A particle in a floor plan of 15 rectangles

· A · · · ·
B C D E · F
G H I J K L
M N O · · ·

The columns are 3, 1, 3, 2, 2 and 1 wide, and the rows, from the top, 1, 1, 3 and 3 high. Bound the lowest eigenvalue λ of the continuum −∇² in the lettered region, with ψ = 0 on its walls. Then bound the probabilities of some well-occupied rectangles.

Bounds, including those on probabilities, are rounded outwards (lower ones down, upper ones up). Gaps and the probabilities' ranges come from the printed bounds.

Enlarging the region lowers λ, so the enclosing 12×8 box gives λ ≥ π²(1/144 + 1/64) ≥ 0.2227. Rounding it into a disc of the same area 68 also lowers it (Faber–Krahn), so λ ≥ 2.4048²π/68 ≥ 0.2671. Along a wall-to-wall chord of length ℓ, the kinetic energy is at least π²/ℓ² per unit probability. Summed over the axis-parallel chords through a point, 1/ℓ² is 1/144 + 1/64 = 13/576 in H; 1/144 + 1/49 = 193/7056 in G and I; 1/81 + 1/64 = 145/5184 in C; 1/81 + 1/49 = 130/3969 in B and D; 1/64 + 1/49 = 113/3136 in N; 1/49 + 1/49 = 2/49 in M and O; and no less in A, E, F, J, K and L. So λ ≥ 13π²/576 ≥ 0.2227.

The inscribed 7×7 rectangle BCDGHIMNO gives λ ≤ 2π²/49 ≤ 0.4029. A better trial state mixes the normalized ground states of three rectangles, each extended by zero: u₁ on BCDGHIMNO (7×7, level 0.4029), u₂ on BCDEGHIJ (9×4, level 0.7387) and u₃ on GHIJKL (12×3, level 1.166). Where they overlap, (∫uᵢuⱼ, ∫∇uᵢ·∇uⱼ) is (0.636, 0.206) for u₁u₂; (0.512, 0.139) for u₁u₃; (0.794, 0.545) for u₂u₃. These are rounded to the safe side, and ψ = 20u₁ + 2u₂ + u₃ has ∫ψ² ≥ 479.536 and ∫|∇ψ|² ≤ 189.5008, so λ ≤ 0.3952.

Hersch's method gives each shared edge its own number p, and adds p∫ψ² over that edge to the energy on one side and −p∫ψ² on the other, which changes nothing in total. Each rectangle then separates into intervals with these Robin coefficients at their ends (∞ at walls), and λ is at least the lowest rectangle's level. The table gives each interval's two coefficients and its ground state, with rounded constants and coordinates measured within the rectangle, and adds up the exact levels, each rounded down.

rectangle | x ends: ground state | y ends: ground state | level ≥
A | (∞, ∞): sin(πx) | (−3.09, ∞): sinh(3.08(1−y)) | 9.869 − 9.468 = 0.401
B | (∞, −0.33): sin(0.0577x) | (−0.87, ∞): sin(0.616(1−y)) | 0.003 + 0.380 = 0.383
C | (0.33, 0.17): cos(0.689x − 0.45) | (−0.8, 3.09): sinh(0.322(1−y) + 0.10) | 0.474 − 0.104 = 0.370
D | (−0.17, 0.17): exp(−0.17x) | (−0.86, ∞): sin(0.639(1−y)) | −0.029 + 0.408 = 0.379
E | (−0.17, ∞): sin(0.659(2−x)) | (−1.02, ∞): sinh(0.245(1−y)) | 0.434 − 0.061 = 0.373
F | (∞, ∞): sin(πx) | (−3.09, ∞): sinh(3.08(1−y)) | 9.869 − 9.468 = 0.401
G | (∞, −0.15): sin(0.405x) | (0.1, 0.87): sin(0.441(3−y) + 0.47) | 0.164 + 0.194 = 0.358
H | (0.15, 0.02): cos(0.405x − 0.36) | (0.11, 0.8): sin(0.438(3−y) + 0.50) | 0.163 + 0.192 = 0.355
I | (−0.02, 0.58): sin(0.331(3−x) + 0.52) | (0.24, 0.86): sin(0.498(3−y) + 0.53) | 0.109 + 0.248 = 0.357
J | (−0.58, 0.86): sinh(0.553(2−x) + 0.76) | (∞, 1.02): sin(0.821y) | −0.306 + 0.674 = 0.368
K | (−0.86, 1.17): sinh(0.851(2−x) + 0.92) | (∞, ∞): sin(πy/3) | −0.725 + 1.096 = 0.371
L | (−1.17, ∞): sinh(0.726(1−x)) | (∞, 3.09): sin(0.948y) | −0.528 + 0.898 = 0.370
M | (∞, −0.16): sin(0.395x) | (∞, −0.1): sin(0.451y) | 0.156 + 0.203 = 0.359
N | (0.16, 0.01): cos(0.403x − 0.38) | (∞, −0.11): sin(0.442y) | 0.162 + 0.195 = 0.357
O | (−0.01, ∞): sin(0.517(3−x)) | (∞, −0.24): sin(0.297y) | 0.267 + 0.088 = 0.355

Hence λ ≥ 0.355, set by H and O. Subdividing tightens this. Each row below uses the optimal p on its grid for the lower bound, and Rayleigh–Ritz with piecewise biquadratic functions for the upper one. Graded parts grow as 1:3:5:… from both ends.

parts per side | numbers p | functions | lower | upper | gap/upper | time
1 | 19 | 39 | 0.358 | 0.374 | 4.3% | 6 ms
2 equal | 98 | 197 | 0.3634 | 0.3717 | 2.2% | 20 ms
4 equal | 436 | 873 | 0.3670 | 0.3710 | 1.1% | 0.1 s
8 equal | 1832 | 3665 | 0.3689 | 0.3707 | 0.49% | 0.2 s
8 graded | 1832 | 3665 | 0.36966 | 0.37052 | 0.23% | 0.2 s
16 graded | 7504 | 15009 | 0.37024 | 0.37049 | 0.067% | 0.8 s

The certificate's 0.355 closes 85% of the gap between Faber–Krahn's 0.2671 and the upper bound 0.37049.

Add a potential ±v where the ground state has probability P. As a trial state it gives λ(±v) ≤ λ ± vP, so with λ ≤ 0.37049, Hersch's lower bounds on λ(+v) and λ(−v) confine P.

place | v | λ(+v) ≥ | λ(−v) ≥ | proved range of P | best trial state
I | 0.05 | 0.38457 | 0.35436 | 28.1% to 32.3% | 30.1%
G | 0.05 | 0.37889 | 0.36049 | 16.8% to 20.0% | 18.4%
H | 0.1 | 0.38562 | 0.35354 | 15.1% to 17.0% | 16.1%
O | 0.05 | 0.37613 | 0.36357 | 11.2% to 13.9% | 12.5%